Raising a lower bound a few operators at a time: 6 electrons in 5 orbitals of nitrosomethane with its C–H6 bond stretched to 2.65 Å

Nitrosomethane (CH₃NO, SMILES CN=O), with its C–H6 bond stretched from 1.09 to 2.65 Å. Bond lengths in Å: C–N 1.44. We keep 6 electrons in 5 atom-centred combinations of RHF/6-31G* orbitals, and freeze the other 18. They are 1 = sp(C→N), 2 = sp(N→C), 3 = sp(N), 4 = sp(C→H6), 5 = s(H6).

Let a_p and b_p remove an up and a down electron from orbital p, and E_pq = a_p†a_q + b_p†b_q. Then H = Σ h_pq E_pq + ½ Σ (pq|rs) (E_pq E_rs − δ_qr E_ps) is defined by these rounded integrals, with h_pq = h_qp and (pq|rs) = (qp|rs) = (rs|pq). Any others are set to zero. That can drop small repulsion integrals, apart from their mean field, which we add to h. With that and the rounding, this H is only a model of the active space. Energies are in millihartree.
h11 = −2467, h22 = −3065, h33 = −2880, h44 = −2132, h55 = −1361, h12 = −514, h13 = −85, h14 = −70, h15 = 2, h23 = −222, h24 = 70, h25 = 7, h34 = 100, h45 = −4
(11|11) = 771, (11|22) = 529, (11|33) = 370, (11|44) = 564, (11|55) = 200, (22|22) = 967, (22|33) = 661, (22|44) = 363, (22|55) = 167, (33|33) = 814, (33|44) = 279, (33|55) = 142, (44|44) = 608, (44|55) = 242, (55|55) = 608
(12|12) = 18, (13|13) = 9, (14|14) = 52, (23|23) = 52, (24|24) = 3, (34|34) = 2, (45|45) = 6
(11|12) = 37, (11|13) = −43, (11|14) = 9, (11|15) = −2, (11|23) = 33, (11|24) = −2, (11|34) = −5, (11|35) = −2, (11|45) = −24, (22|12) = 22, (22|14) = 4, (22|23) = 48, (22|24) = −24, (22|25) = −2, (22|34) = −9, (22|35) = −6, (22|45) = −11, (33|12) = −12, (33|13) = 30, (33|14) = −7, (33|15) = 3, (33|23) = 8, (33|24) = −20, (33|25) = −5, (33|35) = −6, (33|45) = −7, (44|12) = 6, (44|13) = −31, (44|14) = 17, (44|15) = −3, (44|23) = 21, (44|24) = 8, (44|34) = 4, (44|45) = −16, (55|13) = −7, (55|14) = 10, (55|23) = 2, (55|24) = 2, (55|25) = 3, (55|34) = 4, (55|35) = −7, (55|45) = −14
(12|13) = −4, (12|14) = 3, (12|23) = 8, (12|24) = −2, (12|34) = −3, (13|14) = −5, (13|23) = −8, (13|24) = −2, (13|45) = 2, (14|15) = −5, (14|23) = −9, (14|34) = −4, (23|24) = −4, (23|34) = −4, (23|35) = −2, (24|34) = 2

E₀ is the lowest energy of this finite-basis H for 6 electrons with total spin 0. ⟨H⟩ is linear in the moments γ_pq = ⟨E_pq⟩ and Γ(pq|rs) = ⟨E_pq E_rs⟩ − δ_qr γ_ps, the spin-free one- and two-electron reduced density matrices (RDMs). As H is real, we can take the state to be real, with γ_pq = γ_qp and Γ(pq|rs) = Γ(rs|pq) = Γ(qp|sr). Minimizing ⟨H⟩ over all values of the moments that meet a chosen set of necessary conditions is a semidefinite program, and gives a lower bound (the variational 2-RDM method, or bootstrap).

Our operators are the excitations E_pq, the triplet excitations M_pq = √6 b_p†a_q, the singlet pairs S_pq = b_q a_p + b_p a_q, the triplet pairs T_pq = √6 a_q a_p, the hole pairs S† and T†, and c_p = √2 a_p and c†. The square roots only clear fractions. Averaging a state over all directions of its spin leaves γ and Γ unchanged, so we always do so, for trial states too. Then γ and Γ determine the averages of our operators' products. Normal ordering gives
⟨E_pq†E_rs⟩ = δ_pr γ_qs + Γ(qp|rs)
⟨S_pq†S_rs⟩ = Γ(pr|qs) + Γ(ps|qr)
⟨T_pq†T_rs⟩ = Γ(pr|qs) − Γ(ps|qr)
For holes, add 2δ_pq w_rs + 2δ_rs w_pq − δ_ps w_rq − δ_rq w_ps to each Γ(pq|rs), where w = δ − γ.

The N-representability conditions that we impose are:
- Sum rules, two for the number of electrons and one for the total spin: Σ γ_pp = 6, Σ_r Γ(pq|rr) = 5γ_pq and Σ_r Γ(pr|rq) = −γ_pq.
- Box bounds: 0 ≤ γ_pp ≤ 2, 0 ≤ Γ(pp|qq) ≤ 4, and any other γ is within ±1 and Γ within ±2.
- ⟨A†A⟩ ≥ 0 for each single operator A above.
- The square O†O has ⟨O†O⟩ ≥ 0 for every real combination O of the operators in a chosen basis, so that their moment matrix ⟨A†B⟩ is positive semidefinite. It has a block for each type of operator, and the constant 1 counts as type E. Complete blocks give the P (S, T), Q (S†, T†) and G (E, M) conditions.

This H is small enough to diagonalize, so we do that first. To make a trial state, we take the main kets of the exact lowest state, and optimize and round their amplitudes. This trial state, which we don't normalize, gives an upper bound. In its kets, pq creates the singlet pair a_p†b_q† + a_q†b_p†, and pp creates a_p†b_p†.
ψ = 100|12 33 45⟩ + 99|22 33 45⟩ + 71|11 33 45⟩ + 38|12 33 55⟩ + 33|22 33 55⟩ + 31|11 33 55⟩ + 31|22 33 44⟩ + 31|22 35 44⟩ + 29|12 33 44⟩ + 23|12 35 44⟩ + 20|11 33 44⟩ − 15|22 34 55⟩ − 14|25 33 44⟩ + 13|11 35 44⟩ − 12|12 34 55⟩ − 11|11 25 33⟩ + 10|15 22 33⟩ − 8|15 33 44⟩ − 7|11 34 55⟩ + 7|24 33 55⟩ − 6|11 23 45⟩ + 5|14 33 55⟩ − 3|11 22 45⟩ − 3|15 22 34⟩ + 3|15 22 44⟩ + 3|22 44 55⟩ − 2|11 23 44⟩ − 2|11 24 35⟩ − 2|11 25 44⟩ + 2|12 44 55⟩ − 2|13 22 55⟩
Its energy is U ≈ −9992.355, and its correlation energy, counted from the determinant of its most occupied natural orbitals, is 106. The orbitals hold 0.85, 1.15, 1.93, 1.03 and 1.04 electrons. By the gap we mean U minus the lower bound, and by a gain or loss a rise or fall of the lower bound. We also solve with complete blocks beforehand, and use that bound and E₀ to judge our progress and decide when to stop.

We start from 15 operators, and add 40 by a quick search that, after each solve, takes the candidate with the highest estimated gain per operator. That gives this basis:
Complete blocks: S†
Block E: all but E15, E21, E23, E24, E25, E44, E45, E51, E52 and E53
Block M: M35, M45, M51, M52, M55
Block S: all but S15, S24, S25, S35 and S55
Block T: T14, T24
Block T†: all but T12†, T13† and T24†
The bound is then −10013.31.

At each step we look for single operators or small groups that would rule out the current minimizer, and shortlist them, mainly by cheap estimates that use ψ. We try each candidate by solving again, and keep the one that raises the bound most per operator. Those that we show or work through are picked afterwards: the winner, and a sample that favours large gains and violations. Choices are made before rounding, and ties or very near ties are broken arbitrarily. Gains, losses and computed bounds follow from the rounded gaps, so a very small gain or loss shows as zero. Moments, matrix entries, weights and other diagnostics are each rounded from unrounded values, so they can disagree in the last digits, or show as zero when small. Numbers are computed in floating point unless they are called proved. Proved bounds are rounded outwards, and the windows between them come from the printed numbers, as do percentages. By the minimizer we mean the optimal moments, taken near their analytic centre if they aren't unique.

The dual solution is a certificate: it writes ⟨H⟩ as the bound plus nonnegative terms, such as weighted squares. A term's slack is its value in ψ, so the slacks add up to the gap and show where the bound, or ψ, falls short. In a tight certificate, an operator's square can therefore have a large weight only if the operator nearly annihilates ψ. A certificate's split into squares isn't unique, so squares that we quote in different places can come from different splits.

Step 1. The gap is 20.95. We try 44 candidates, and show 11.
Terms with most slack, taking at most one from each block: the square of E22 + 0.78 E33 + 0.54 E34 − 3.55 + … with weight 255 has 8; the square of S24† + 0.91 S14† − 0.61 S11† − 0.47 S12† + … with weight 67 has 2.5.
(a) The minimizer has Γ(14|52) = 0.17 (−0.30 in ψ; coefficient 0 in ⟨H⟩) and Γ(12|54) = 0.17 (0.60 in ψ; coefficient 0 in ⟨H⟩). For A = T14, B = T24 and C = T15,
⟨A†A⟩ = Γ(11|44) − Γ(14|41) = 1.23
⟨A†B⟩ = Γ(12|44) − Γ(14|42) = 1.46, ⟨B†B⟩ = Γ(22|44) − Γ(24|42) = 1.90
⟨A†C⟩ = Γ(11|45) − Γ(14|51) = 0.96, ⟨B†C⟩ = Γ(12|54) − Γ(14|52) = 0, ⟨C†C⟩ = Γ(11|55) − Γ(15|51) = 1.33
So O = A − 0.7B − 0.6C has ⟨O†O⟩ = −0.56, against 0.40 in ψ.
Adding T15 gains 0.00.
(b) The minimizer has Γ(12|35) = 0.07 (0.18 in ψ; coefficient 0 in ⟨H⟩) and Γ(22|35) = 0.29 (0.21 in ψ; coefficient −12 in ⟨H⟩). For A = E21, B = E22 and C = E35,
⟨A†A⟩ = γ11 + Γ(12|21) = 1.41
⟨A†B⟩ = γ12 + Γ(12|22) = 1.52, ⟨B†B⟩ = γ22 + Γ(22|22) = 1.71
⟨A†C⟩ = Γ(12|35) = 0.07, ⟨B†C⟩ = Γ(22|35) = 0.29, ⟨C†C⟩ = γ55 + Γ(35|53) = 0.15
So O = A − B + C has ⟨O†O⟩ = −0.21, against 0.12 in ψ.
Adding E21 gains 9.18.
Gains from other candidates: E45 → 1.74; E51 → 0.70; M15 → 0.13; M31 → 0.07; M42 → 0.00; S24 → 1.27; S25 → 0.10; T12† → 0.06; T24† → 1.93.
We keep E21, which moves an electron from sp(C→N) to sp(N→C). The operator E21 − 0.9 E22 takes an electron from the antibonding combination of sp(C→N) and sp(N→C), φ1 − 0.9φ2 (where φ_p is orbital p), which holds only 0.03 electrons. So its square averages to only 0.046 in ψ, against 1.4 for E21 alone. The new certificate has E21 in the square of E22 − 0.53 E21 − 0.22 E11 − 2 + …, with weight 303, and its cross terms with E21 supply 72 of the coefficient 74 of Γ(11|12) in ⟨H⟩.

Step 2. The gap is 11.77. We try 44 candidates, and show 13.
(a) The minimizer has γ25 = −0.16 (−0.06 in ψ; coefficient 14 in ⟨H⟩) and γ15 = 0.07 (−0.01 in ψ; coefficient 4 in ⟨H⟩). For A = T12†, B = T15† and C = T25†,
⟨A†A⟩ = 6 − 3γ11 − 3γ22 + Γ(11|22) − Γ(12|21) = 0
⟨A†B⟩ = −3γ25 + Γ(11|25) − Γ(12|51) = 0.23, ⟨B†B⟩ = 6 − 3γ11 − 3γ55 + Γ(11|55) − Γ(15|51) = 1.66
⟨A†C⟩ = 3γ15 + Γ(12|25) − Γ(15|22) = 0.12, ⟨B†C⟩ = −3γ12 + Γ(12|55) − Γ(15|52) = −1.42, ⟨C†C⟩ = 6 − 3γ22 − 3γ55 + Γ(22|55) − Γ(25|52) = 1.22
So O = A − 0.7B − 0.7C has ⟨O†O⟩ = −0.47, against 0.040 in ψ.
Adding T12† gains 1.79.
(b) The minimizer has γ15 = 0.07 (−0.01 in ψ; coefficient 4 in ⟨H⟩) and γ25 = −0.16 (−0.06 in ψ; coefficient 14 in ⟨H⟩). For A = E35, B = E41, C = E42 and D = E45,
⟨A†A⟩ = γ55 + Γ(35|53) = 0.124
⟨A†B⟩ = Γ(14|35) = 0.020, ⟨B†B⟩ = γ11 + Γ(14|41) = 0.405
⟨A†C⟩ = Γ(24|35) = −0.012, ⟨B†C⟩ = γ12 + Γ(14|42) = 0.447, ⟨C†C⟩ = γ22 + Γ(24|42) = 0.550
⟨A†D⟩ = Γ(35|54) = 0.455, ⟨B†D⟩ = γ15 + Γ(14|45) = 0.126, ⟨C†D⟩ = γ25 + Γ(24|45) = −0.127, ⟨D†D⟩ = γ55 + Γ(45|54) = 1.78
So O = A + 0.8B − 0.7C − 0.4D has ⟨O†O⟩ = −0.030, against 0.057 in ψ.
Adding E45 gains 2.39.
Gains from other candidates: E24 → 1.95; E52 → 0.53; M11 → 0.00; M15 → 0.53; M21 → 0.03; M22 → 0.08; M34 → 0.07; S15 → 0.23; S24 → 1.29; T15 → 0.17; T24† → 0.69.
We keep E45, which moves an electron from s(H6) to sp(C→H6).

Step 3. The gap is 9.38. We try 43 candidates, and show 8.
Slack in each block or other part of the certificate, leaving out any that rounds to zero: single operators 0.3, E 3.9, M 0.1, S 0.3, S† 4.6, T† 0.2.
Terms with most slack: the square of S24† + 0.91 S14† − 0.62 S25† − 0.53 S15† + … with weight 64 has 2.1; the square of E55 + 0.78 E22 + 0.68 E33 − 3.24 + … with weight 216 has 1.6.
(a) The minimizer has γ25 = −0.13 (−0.06 in ψ; coefficient 14 in ⟨H⟩) and Γ(11|25) = 0.11 (−0.05 in ψ; coefficient 0 in ⟨H⟩). For A = T12†, B = T15† and C = T25†,
⟨A†A⟩ = 6 − 3γ11 − 3γ22 + Γ(11|22) − Γ(12|21) = 0
⟨A†B⟩ = −3γ25 + Γ(11|25) − Γ(12|51) = 0.51, ⟨B†B⟩ = 6 − 3γ11 − 3γ55 + Γ(11|55) − Γ(15|51) = 1.63
⟨A†C⟩ = 3γ15 + Γ(12|25) − Γ(15|22) = 0.03, ⟨B†C⟩ = −3γ12 + Γ(12|55) − Γ(15|52) = −1.40, ⟨C†C⟩ = 6 − 3γ22 − 3γ55 + Γ(22|55) − Γ(25|52) = 1.23
So O = A − 0.7B − 0.6C has ⟨O†O⟩ = −0.68, against 0.054 in ψ.
Adding T12† gains 2.15.
(b) The minimizer has Γ(25|44) = −0.36 (−0.06 in ψ; coefficient 0 in ⟨H⟩) and Γ(15|44) = 0.15 (−0.04 in ψ; coefficient −6 in ⟨H⟩). For A = S14, B = S24 and C = S45,
⟨A†A⟩ = Γ(11|44) + Γ(14|41) = 0.39
⟨A†B⟩ = Γ(12|44) + Γ(14|42) = 0.492, ⟨B†B⟩ = Γ(22|44) + Γ(24|42) = 0.62
⟨A†C⟩ = Γ(14|45) + Γ(15|44) = 0.24, ⟨B†C⟩ = Γ(24|45) + Γ(25|44) = −0.19, ⟨C†C⟩ = Γ(44|55) + Γ(45|54) = 1.73
So O = A − 0.8B − 0.2C has ⟨O†O⟩ = −0.088, against 0.084 in ψ.
Adding S24 gains 0.80.
Gains from other candidates: E24 → 1.57; M15 → 0.37; M21 → 0.09; M21 and M22 → 0.38; S15, S25 and S55 → 0.62; T45 → 0.08.
We keep T12†, which puts a triplet pair into sp(C→N) and sp(N→C).

In tables, O combines the new operators, and perhaps some already in the basis, so that its square has a negative average at the minimizer.

Step 4. The gap is 7.23. We try 39 candidates, and show 9.
The off-diagonal moments that lower the minimizer's energy most, relative to ψ, are Γ(14|41) = −0.49 (−0.43 in ψ; coefficient 52 in ⟨H⟩), γ23 = 0.001 (−0.006 in ψ; coefficient −444 in ⟨H⟩), γ24 = 0.007 (0.018 in ψ; coefficient 140 in ⟨H⟩) and γ14 = 0.116 (0.108 in ψ; coefficient −140 in ⟨H⟩).
add | O | ⟨O†O⟩ | in ψ | gain
E24 | E24 + 0.9 E14 − 0.8 E21 + 0.7 E22 − 0.6 E11 + 0.4 E12 | −0.046 | 0.025 | 1.06
E53 | (no short one found with round coefficients and a sizeable violation) | – | – | 1.32
M11, M12 | M11 − M12 − M51 + 0.9 M52 | −0.47 | 0.069 | 0.31
M23 | M35 + 0.7 M45 + 0.41 M55 − 0.03 M23 | −0.0012 | 0.029 | 0.01
M25 | M45 + 0.4 M55 − 0.1 M25 | −0.015 | 0.0081 | 0.30
M34 | M34 + 0.7 M51 − 0.59 M52 + 0.22 M55 | −0.0086 | 0.046 | 0.02
M44 | M51 − 0.8 M52 + 0.7 M44 + 0.6 M55 | −0.19 | 0.16 | 0.17
S15, S25 | S12 − S15 − S22 + 0.9 S25 | −0.32 | 0.058 | 0.45
T13† | T13† − T45† − 0.2 T14† | −0.042 | 0.014 | 1.00
We keep E53, which moves an electron from sp(N) to s(H6).

Step 5. The gap is 5.91. We try 25 candidates, and show 6.
add | O | ⟨O†O⟩ | in ψ | gain
E24 | E24 + 0.9 E14 − 0.8 E21 − 0.7 E11 + 0.7 E22 + 0.4 E12 | −0.042 | 0.029 | 0.98
M11, M12 | M11 − M12 − M51 + 0.9 M52 | −0.44 | 0.069 | 0.25
M32 | M45 + 0.7 M32 + 0.4 M55 + 0.2 M51 | −0.022 | 0.060 | 0.02
M44 | M51 − 0.8 M52 + 0.7 M44 + 0.6 M55 | −0.14 | 0.16 | 0.07
T13† | T13† − 0.9 T45† − 0.2 T14† | −0.051 | 0.013 | 0.79
T24† | T12† − T45† − 0.9 T24† − 0.6 T14† | −0.13 | 0.032 | 0.89
We keep E24, which moves an electron from sp(C→H6) to sp(N→C). The operator E24 + 0.9 E14 puts an electron into the bonding combination of sp(N→C) and sp(C→N), φ2 + 0.9φ1, which already holds 1.97 electrons. So its square averages to only 0.035 in ψ, against 0.43 for E24 alone.

Step 6. The gap is 4.93. We try 22 candidates, and show 10.
Slack by part: E 2.06, S 0.25, S† 2.31, T† 0.31.
(a) The minimizer has Γ(14|35) = 0.027 (0.007 in ψ; coefficient 0 in ⟨H⟩) and Γ(15|34) = −0.032 (−0.014 in ψ; coefficient 0 in ⟨H⟩). For A = T13†, B = T45† and C = T14†,
⟨A†A⟩ = 6 − 3γ11 − 3γ33 + Γ(11|33) − Γ(13|31) = 0.136
⟨A†B⟩ = Γ(14|35) − Γ(15|34) = 0.059, ⟨B†B⟩ = 6 − 3γ44 − 3γ55 + Γ(44|55) − Γ(45|54) = 0.017
⟨A†C⟩ = −3γ34 + Γ(11|34) − Γ(13|41) = 0.46, ⟨B†C⟩ = 3γ15 + Γ(14|45) − Γ(15|44) = 0.07, ⟨C†C⟩ = 6 − 3γ11 − 3γ44 + Γ(11|44) − Γ(14|41) = 1.67
So O = A − B − 0.2C has ⟨O†O⟩ = −0.054, against 0.014 in ψ.
Adding T13† gains 0.44.
(b) The minimizer has Γ(14|41) = −0.49 (−0.43 in ψ; coefficient 52 in ⟨H⟩). For A = S14, B = S24, C = S44 and D = S45,
⟨A†A⟩ = Γ(11|44) + Γ(14|41) = 0.3673
⟨A†B⟩ = Γ(12|44) + Γ(14|42) = 0.4872, ⟨B†B⟩ = Γ(22|44) + Γ(24|42) = 0.6628
⟨A†C⟩ = 2Γ(14|44) = 0.093, ⟨B†C⟩ = 2Γ(24|44) = 0.091, ⟨C†C⟩ = 2Γ(44|44) = 0.38
⟨A†D⟩ = Γ(14|45) + Γ(15|44) = 0.109, ⟨B†D⟩ = Γ(24|45) + Γ(25|44) = −0.042, ⟨C†D⟩ = 2Γ(44|45) = 0.55, ⟨D†D⟩ = Γ(44|55) + Γ(45|54) = 1.73
So O = A − 0.75B + 0.1C − 0.1D has ⟨O†O⟩ = −0.0037, against 0.033 in ψ.
Adding S24 gains 0.03.
Gains from other candidates: E15 → 0.33; E15 and E25 → 0.66; E51 → 0.40; M11 and M12 → 0.17; M31 → 0.03; M43 and M44 → 0.11; S15 and S25 → 0.15; S25 → 0.02.
We keep T13†, which puts a triplet pair into sp(C→N) and sp(N). To see why T12† and T13† go together, note that T12†|25 33 44⟩ = T13†|22 35 44⟩. These kets have amplitudes −14 and 31 in ψ, so they cancel in T12† + 0.45 T13†. Its square averages to 0.00085 in ψ, against 0.024 for T12† alone. The new certificate has T13† in the square of T12† + 0.46 T13† − 0.18 T45† + 0.13 T35† + …, with weight 74, and its cross terms with T13† supply −204 of the coefficient −444 of γ23 in ⟨H⟩.

Step 7. The gap is 4.49. We try 22 candidates, and show 7.
Terms with most slack: the square of S24† + 0.9 S14† − 0.52 S23† + 0.4 S33† + … with weight 46 has 0.8; the square of E55 + 0.41 E31 − 0.41 E41 − 1.77 + … with weight 149 has 0.8.
Off the diagonal, the energy is lowered most by Γ(14|41) = −0.49 (−0.43 in ψ; coefficient 52 in ⟨H⟩), γ23 = −0.0026 (−0.0061 in ψ; coefficient −444 in ⟨H⟩) and γ24 = 0.012 (0.018 in ψ; coefficient 140 in ⟨H⟩).
add | O | ⟨O†O⟩ | in ψ | gain
E51, E52 | E51 − E52 + 0.9 E11 − 0.8 E12 | −0.078 | 0.10 | 0.47
M11, M12 | M11 − M12 − M51 + 0.8 M52 | −0.37 | 0.073 | 0.12
M31 | M31 − M45 − 0.9 M35 − 0.5 M55 + 0.2 M51 | −0.0081 | 0.088 | 0.00
M44 | M51 − 0.8 M52 + 0.6 M44 + 0.6 M55 | −0.089 | 0.13 | 0.03
S15, S25 | S11 + 0.8 S15 − 0.8 S25 − 0.7 S12 | −0.20 | 0.048 | 0.16
S55 | S44 − 0.7 S55 + 0.5 S34 − 0.34 S14 − 0.08 S13 + 0.06 S33 | −0.0057 | 0.017 | 0.02
T24† | T45† − 0.4 T24† − 0.3 T14† + 0.1 T15† | −0.010 | 0.0080 | 0.06
We keep E51 and E52. The operator E52 − 1.2 E51 takes an electron from the antibonding combination of sp(N→C) and sp(C→N), φ2 − 1.2φ1, which holds only 0.03 electrons. So its square averages to only 0.053 in ψ, against 0.57 for E52 alone. The new certificate has E52 in the square of E51 − 0.98 E52 + 0.96 E31 + 0.72 E32 + …, with weight 10.

Step 8. The gap is 4.02. We try 34 candidates, and show 6.
add | O | ⟨O†O⟩ | in ψ | gain
E23 | (no short one found with round coefficients and a sizeable violation) | – | – | 0.17
M11 | M45 + 0.7 M51 − 0.6 M52 + 0.37 M55 + 0.06 M11 | −0.0020 | 0.050 | 0.00
M25, M31, M32 | M45 − 0.8 M31 + 0.6 M32 + 0.4 M55 − 0.1 M25 | −0.074 | 0.013 | 0.07
M44 | M45 + 0.8 M51 − 0.65 M52 + 0.52 M55 + 0.5 M35 + 0.1 M44 | −0.0019 | 0.062 | 0.00
S24 | S14 + 0.75 S12 − 0.73 S24 − 0.5 S11 − 0.4 S22 − 0.05 S45 | −0.0037 | 0.022 | 0.03
S55 | S12 + 0.8 S55 − 0.7 S22 − 0.5 S11 − 0.3 S45 | −0.032 | 0.028 | 0.01
We keep E23, which moves an electron from sp(N) to sp(N→C). The operator E23 + 0.9 E13 puts an electron into the bonding combination of sp(N→C) and sp(C→N), φ2 + 0.9φ1, which already holds 1.97 electrons. So its square averages to only 0.044 in ψ, against 0.83 for E23 alone.

Step 9. The gap is 3.85. We try 32 candidates, and show 7.
add | O | ⟨O†O⟩ | in ψ | gain
E25 | (no short one found with round coefficients and a sizeable violation) | – | – | 0.14
M25, M31 | M45 − 0.7 M31 + 0.4 M55 − 0.1 M25 − 0.1 M52 | −0.029 | 0.034 | 0.07
M25, M31, M32 | M45 − 0.8 M31 + 0.7 M32 + 0.4 M55 − 0.1 M25 | −0.10 | 0.014 | 0.10
M54 | M45 + 0.8 M51 − 0.64 M52 + 0.5 M35 + 0.46 M55 − 0.11 M54 | −0.0017 | 0.063 | 0.00
S24 | S14 + 0.8 S12 − 0.74 S24 − 0.5 S11 − 0.44 S22 − 0.05 S45 | −0.0054 | 0.021 | 0.03
S55 | S12 + 0.8 S55 − 0.6 S22 − 0.5 S11 − 0.3 S45 | −0.032 | 0.025 | 0.01
T24† | T13† + 0.7 T35† − 0.4 T45† + 0.34 T24† | −0.0037 | 0.0014 | 0.04
We keep E25, which moves an electron from s(H6) to sp(N→C).

Step 10. The gap is 3.71. We try 28 candidates.
As a check, we then solve for each operator not yet in block E, with these gains: E15 → 0.10; E44 → 0.00.
And for each not yet in block M: M11 → 0.00; M12 → 0.00; M13 → 0.00; M14 → 0.00; M15 → 0.01; M21 → 0.00; M22 → 0.00; M23 → 0.00; M24 → 0.00; M25 → 0.00; M31 → 0.00; M32 → 0.00; M33 → 0.00; M34 → 0.00; M41 → 0.00; M42 → 0.00; M43 → 0.00; M44 → 0.00; M53 → 0.00; M54 → 0.00.
And for each not yet in block S: S15 → 0.02; S24 → 0.02; S25 → 0.00; S35 → 0.01; S55 → 0.00.
And for each not yet in block T†: T24† → 0.03.
The best of these is also the best of our candidates. We keep E15, which moves an electron from s(H6) to sp(C→N). The operator E15 + 1.2 E25 puts an electron into the bonding combination of sp(C→N) and sp(N→C), φ1 + 1.2φ2, which already holds 1.97 electrons. So its square averages to only 0.056 in ψ, against 0.60 for E15 alone.

Step 11. The gap is 3.61. We try 42 candidates, and show 10.
Slack by part: E 1.85, S 0.09, S† 1.36, T† 0.31.
The minimizer has Γ(13|51) = −0.078 (−0.064 in ψ; coefficient 0 in ⟨H⟩) and Γ(24|42) = −0.54 (−0.60 in ψ; coefficient 3 in ⟨H⟩). For A = T13†, B = T24†, C = T25† and D = T15†,
⟨A†A⟩ = 6 − 3γ11 − 3γ33 + Γ(11|33) − Γ(13|31) = 0.1282
⟨A†B⟩ = Γ(12|34) − Γ(14|32) = −0.3924, ⟨B†B⟩ = 6 − 3γ22 − 3γ44 + Γ(22|44) − Γ(24|42) = 1.212
⟨A†C⟩ = Γ(12|35) − Γ(15|32) = 0.2748, ⟨B†C⟩ = −3γ45 + Γ(22|45) − Γ(24|52) = −0.757, ⟨C†C⟩ = 6 − 3γ22 − 3γ55 + Γ(22|55) − Γ(25|52) = 1.268
⟨A†D⟩ = −3γ35 + Γ(11|35) − Γ(13|51) = −0.3106, ⟨B†D⟩ = Γ(12|54) − Γ(14|52) = 0.895, ⟨C†D⟩ = −3γ12 + Γ(12|55) − Γ(15|52) = −1.398, ⟨D†D⟩ = 6 − 3γ11 − 3γ55 + Γ(11|55) − Γ(15|51) = 1.598
So O = A + 0.3B − 0.24C − 0.19D has ⟨O†O⟩ = −0.0018, against 0.0024 in ψ.
Adding T24† gains 0.11.
Gains from other candidates: M11, M12 and M25 → 0.03; M15 → 0.01; M21, M53 and M54 → 0.11; M22 → 0.00; M25 → 0.01; S15 → 0.02; S24 → 0.02; S35 → 0.00; S35 and S55 → 0.02.
We keep T24†, which puts a triplet pair into sp(N→C) and sp(C→H6). Note that T13†|22 35 44⟩ = −T24†|12 33 45⟩. These kets have amplitudes 31 and 100 in ψ, so they cancel in T13† + 0.31 T24†. Its square averages to 0.0015 in ψ, against 0.13 for T13† alone. The new certificate has T24† in the square of T13† − 0.95 T23† − 0.82 T45† + 0.67 T24† + …, with weight 16, and its cross terms with T24† supply 61 of the coefficient 200 of γ34 in ⟨H⟩.

Step 12. The gap is 3.50. We try 37 candidates, and show 4.
Gains from some candidates: M11, M21, M53 and M54 → 0.23; M15 → 0.01; S15 and S25 → 0.06; S24 → 0.05.
A larger group can help where its members can't. So when progress is slow, we may also add many of a block's operators at once, and repeatedly drop those that the certificate needs least. Of the groups along the way that are small enough for one step (never over 14) and keep over 15% of the gain that the pruning starts with, we take the one that gains most per operator. Blocks that are hardly violated or lack fewer than four operators are left out. A dash means that the operators added gain too little to be worth pruning, or that pruning left no such group.
block | lowest eigenvalue if complete | missing operators | gain from all | group left by pruning | its gain | per operator
M | −0.072 | 20 | 0.96 | M11, M12, M13, M21, M22, M34 | 0.49 | 0.082
S | −0.026 | 5 | 0.11 | – | – | –
We keep M11, M12, M13, M21, M22 and M34.

With 18 operators added, the bound is −9995.37 and the gap is 3.01. We stop here, because little is left to gain in this way.

Gains from completing one block: E → 0.00; M → 0.47; S → 0.09; T → 0.00.
Completing every block, which gives all of P, Q and G, would leave a gap of 2.507. Adding the T1 and T2 conditions as well, ⟨O†O + OO†⟩ ≥ 0 for every cubic O, would leave 1.087.

To see which of the first 11 choices still matter, we take each out of the final basis in turn:
operators | gain when added | loss if removed now
E21 | 9.18 | 8.58
E45 | 2.39 | 1.46
T12† | 2.15 | 1.22
E53 | 1.32 | 0.77
E24 | 0.98 | 0.22
T13† | 0.44 | 0.24
E51, E52 | 0.47 | 0.18
E23 | 0.17 | 0.18
E25 | 0.14 | 0.23
E15 | 0.10 | 0.20
T24† | 0.11 | 0.15

The sum-of-squares certificate for the conditions that we chose, rounded to rational numbers and verified in exact arithmetic, proves E₀ ≥ −9995.37. These are some of its main squares:
weight | operator | slack
398 | E22 − 0.52 E21 + 0.46 E33 − 1.99 + … | 0.19
266 | E55 + 0.27 E33 − 0.18 E54 − 1.56 + … | 0.33
120 | E11 + 0.52 E21 − 0.33 E12 − 0.75 + … | 0.19
102 | E32 − 0.45 E41 − 0.25 E33 + 0.39 + … | 0.21
56 | S12† + 0.61 S11† + 0.57 S22† + 0.25 S14† + … | 0.14
36 | M21 + 0.76 M11 − 0.62 M12 − 0.56 M22 + … | 0.46

With the trial state, we have proved −9995.37 ≤ E₀ ≤ −9992.35, a window of 3.02, or 2.8% of ψ's correlation energy. Our earlier diagonalization gave E₀ ≈ −9993.44, so the lower bound is off by 1.93 and the upper by 1.09.